Gap at charge neutrality of a Dirac cone in a square superlattice with plane group p4

In the infinite plane, H = σ·p + U + mσz with p = −i∇ and

U = 0.4 C₁ − 0.3 C₂
m = 0.1
C₁ = cos 2x + cos 2y
C₂ = cos(2x − y) + cos(x + 2y)

The coordinates are the phases of the reciprocal basis vectors b₁ and b₂, the second anticlockwise of the first, and energies are in units of ħ|b₁| times the cone's velocity. Reciprocal vectors G = (h, j) have integer entries, and |G|² = h² + j². Number the bands in order as …, −1, 1, …, continuing from the bare cones. Bound Δ = min E₁(k) − max E₋₁(k).

Bounds, including those on ‖W‖ and |k| below, are rounded outwards (lower ones down, upper ones up). Percentages and bounds on Δ come from the printed numbers.

Subdivision and term-by-term estimates bound the two entries of W = U + mσz: −0.95 ≤ 0.1 + 0.4 C₁ − 0.3 C₂ ≤ 1.5 and −1.15 ≤ −0.1 + 0.4 C₁ − 0.3 C₂ ≤ 1.3. So ‖W‖ ≤ 1.5.

H has no lowest level, so a truncated matrix A gives no bound by itself. In the window |E| < 0.75, and for |k| ≤ 0.708, an omitted wave keeps a margin d = |G| − 0.708 − 1.5 − 0.75. If every d is positive, the omitted block of H − E has an inverse between ±1/d, even while W is being switched on. So by the Schur complement, with N states kept, bands −1 and 1 lie between levels N/2 and N/2 + 1 of A − R and the same levels of A + R, where R = Σ W|p⟩⟨p|W/d over the omitted states. A bound counts only if it falls inside the window. Where a coarse search puts the edges:

states | least d | E₋₁ at Γ, in A | certified | E₁ at Γ, in A | certified
18 | (√4 − 0.708) − 2.25 ≈ −0.96 | −0.1000 | no bound | 0.1000 | no bound
42 | (√8 − 0.708) − 2.25 ≈ −0.13 | −0.0887 | no bound | 0.0889 | no bound
90 | (√16 − 0.708) − 2.25 ≈ 1.04 | −0.0881 | [−0.0928, −0.0832] | 0.0885 | [0.0838, 0.0931]
162 | (√26 − 0.708) − 2.25 ≈ 2.14 | −0.08770 | [−0.08775, −0.08765] | 0.08832 | [0.08827, 0.08836]

In A, E₋₁ is too low with 18, 42 or 90 states, and E₁ is too high with 18, 42 or 90 states. The lattice's symmetries, with the spin turned to match, leave 1/4 of the zone, a triangle with corners Γ = (0, 0), M = (1/2, 1/2) and M′ = (1/2, −1/2).

k | bare cones | E₋₁ | E₁
Γ | 0, 0 | [−0.088, −0.087] | [0.088, 0.089]
(1/2, 0) | −0.50, 0.50 | [−0.473, −0.472] | [0.475, 0.477]
M | −0.71, 0.71 | [−0.646, −0.643] | [0.650, 0.652]

A is affine in k. On a triangle, the top Ritz value of A + R in the centre's states up to band −1 is convex, and so greatest at a corner. Six triangles give E₋₁ ≤ −0.038:

corners | top Ritz value there
Γ, (1/4, 0), (1/4, −1/4) | −0.038, −0.226, −0.318
Γ, (1/4, 1/4), (1/4, 0) | −0.038, −0.318, −0.226
(1/4, −1/4), (1/2, 0), M′ | −0.330, −0.409, −0.606
(1/4, 0), (1/4, 1/4), (1/2, 0) | −0.242, −0.295, −0.459
(1/4, 0), (1/2, 0), (1/4, −1/4) | −0.242, −0.459, −0.295
(1/4, 1/4), M, (1/2, 0) | −0.330, −0.606, −0.408

For E₁, add to A − R a large multiple of the projector on the centre's states up to band −1. By its rank, the least eigenvalue is still at most the level that bounds E₁. That is concave, and so least at a corner. Six triangles give E₁ ≥ 0.038:

corners | least eigenvalue there
Γ, (1/4, 0), (1/4, −1/4) | 0.038, 0.226, 0.319
Γ, (1/4, 1/4), (1/4, 0) | 0.038, 0.319, 0.226
(1/4, −1/4), (1/2, 0), M′ | 0.331, 0.410, 0.607
(1/4, 0), (1/4, 1/4), (1/2, 0) | 0.242, 0.295, 0.461
(1/4, 0), (1/2, 0), (1/4, −1/4) | 0.242, 0.461, 0.296
(1/4, 1/4), M, (1/2, 0) | 0.331, 0.608, 0.409

Conversely, E₋₁ ≥ −0.08775 at Γ and E₁ ≤ 0.08836 there too, so Δ ≤ 0.17611. The slack is the distance to that, as a share of its size. Now bisect the worst cell repeatedly, each half keeping its parent's bound if that is better.

triangles | max E₋₁ ≤ | min E₁ ≥ | Δ ≥ | slack | time
6 + 6 | −0.038 | 0.038 | 0.076 | 57% | 0.5 s
24 + 24 | −0.08731 | 0.08793 | 0.17524 | 0.49% | 2.2 s

So 0.17524 ≤ Δ ≤ 0.17611. Discarding the cells whose bounds rule them out puts the maximum within 0.016 of Γ and the minimum within 0.016 of Γ, up to symmetry.